A particle in a wavy disc with the harmonics 1 and 6

A hard wall follows (ρ cos t, ρ sin t), with ρ = 1 + 0.15 cos t − 0.05 cos 6t. Bound the lowest eigenvalue λ of the continuum −∇² inside.

Bounds, including those on the sums u and v, are rounded outwards (lower ones down, upper ones up). Percentages come from the printed bounds.

The area is 1.0125π, so Faber–Krahn gives λ ≥ 5.711. In polar coordinates, these two sums solve −∇²ψ = k²ψ exactly, for k = 2.35 and 2.46:

u = J₀(2.35r) + 0.33 J₁(2.35r) cos θ + 0.03 J₂(2.35r) cos 2θ + 0.03 J₃(2.35r) cos 3θ − 0.05 J₄(2.35r) cos 4θ + 0.18 J₅(2.35r) cos 5θ − 16 J₆(2.35r) cos 6θ
v = J₀(2.46r) + 0.41 J₁(2.46r) cos θ + 0.01 J₃(2.46r) cos 3θ + 0.16 J₄(2.46r) cos 4θ + 0.74 J₅(2.46r) cos 5θ − 12 J₆(2.46r) cos 6θ

Along the part of the wall that symmetry doesn't repeat, with each term rounded to three decimals and left out if that gives zero:

t | r | u on the wall | v on the wall
0° | 1.100 | −0.090 + 0.157 + 0.014 + 0.007 − 0.004 + 0.004 − 0.081 = 0.007 | −0.145 + 0.180 + 0.003 + 0.015 + 0.020 − 0.078 = −0.005
15° | 1.145 | −0.138 + 0.142 + 0.012 + 0.005 − 0.002 + 0.001 = 0.020 | −0.192 + 0.160 + 0.002 + 0.009 + 0.006 = −0.015
30° | 1.180 | −0.174 + 0.120 + 0.007 + 0.003 − 0.005 + 0.119 = 0.070 | −0.225 + 0.133 − 0.010 − 0.024 + 0.115 = −0.011
45° | 1.106 | −0.096 + 0.110 − 0.005 + 0.004 − 0.003 = 0.010 | −0.152 + 0.126 − 0.002 − 0.016 − 0.015 = −0.059
60° | 1.025 | −0.002 + 0.086 − 0.006 − 0.006 + 0.002 + 0.001 − 0.055 = 0.020 | −0.059 + 0.101 − 0.002 − 0.006 + 0.007 − 0.053 = −0.012
75° | 1.039 | −0.019 + 0.044 − 0.011 − 0.004 − 0.002 + 0.003 = 0.011 | −0.076 + 0.051 − 0.002 + 0.006 + 0.015 = −0.006
90° | 1.050 | −0.032 − 0.013 − 0.004 + 0.063 = 0.014 | −0.089 + 0.013 + 0.061 = −0.015
105° | 0.961 | 0.078 − 0.047 − 0.011 + 0.004 − 0.001 − 0.002 = 0.021 | 0.021 − 0.056 + 0.001 + 0.005 − 0.011 = −0.040
120° | 0.875 | 0.192 − 0.094 − 0.005 + 0.004 + 0.001 − 0.001 − 0.023 = 0.074 | 0.137 − 0.115 + 0.002 − 0.004 − 0.004 − 0.022 = −0.006
135° | 0.894 | 0.166 − 0.133 + 0.003 + 0.002 + 0.001 = 0.039 | 0.111 − 0.161 + 0.001 − 0.008 + 0.006 = −0.051
150° | 0.920 | 0.131 − 0.160 + 0.006 + 0.001 + 0.002 + 0.030 = 0.010 | 0.075 − 0.194 − 0.004 + 0.008 + 0.029 = −0.086
165° | 0.855 | 0.218 − 0.184 + 0.009 − 0.003 − 0.001 = 0.039 | 0.165 − 0.225 − 0.001 + 0.003 − 0.002 = −0.060
180° | 0.800 | 0.293 − 0.192 + 0.010 − 0.003 − 0.001 − 0.001 − 0.013 = 0.093 | 0.242 − 0.237 − 0.001 + 0.005 − 0.005 − 0.013 = −0.009

A fine grid with a bound on the second derivative proves u ≥ 0.0058 and v ≤ −0.0032 on the whole wall. As v(0) = 1, a nodal domain of v lies inside, so λ ≤ 2.46² = 6.0516. If u were negative somewhere inside, that nodal domain would have the level 2.35², and so by Faber–Krahn an area of at least 1.047π. The area 1.0125π is too small. So u is positive, and by Barta λ ≥ 2.35² = 5.5225, which falls short of the first bound. Linear programs for the coefficients, which must leave a margin for the gaps in the grid, give:

highest order | lower | upper | gap/upper | time
0 | 4.14 | 9.04 | 54% | 0.1 s
1 | 5.16 | 6.37 | 19% | 0.4 s
2 | 5.19 | 6.34 | 18% | 0.4 s
4 | 5.19 | 6.33 | 18% | 0.5 s
7 | 5.70 | 5.91 | 3.6% | 0.7 s
11 | 5.75 | 5.86 | 1.9% | 1.3 s
17 | 5.788 | 5.819 | 0.53% | 1.9 s

The best lower bound, 5.788, beats Faber–Krahn by 1.3%.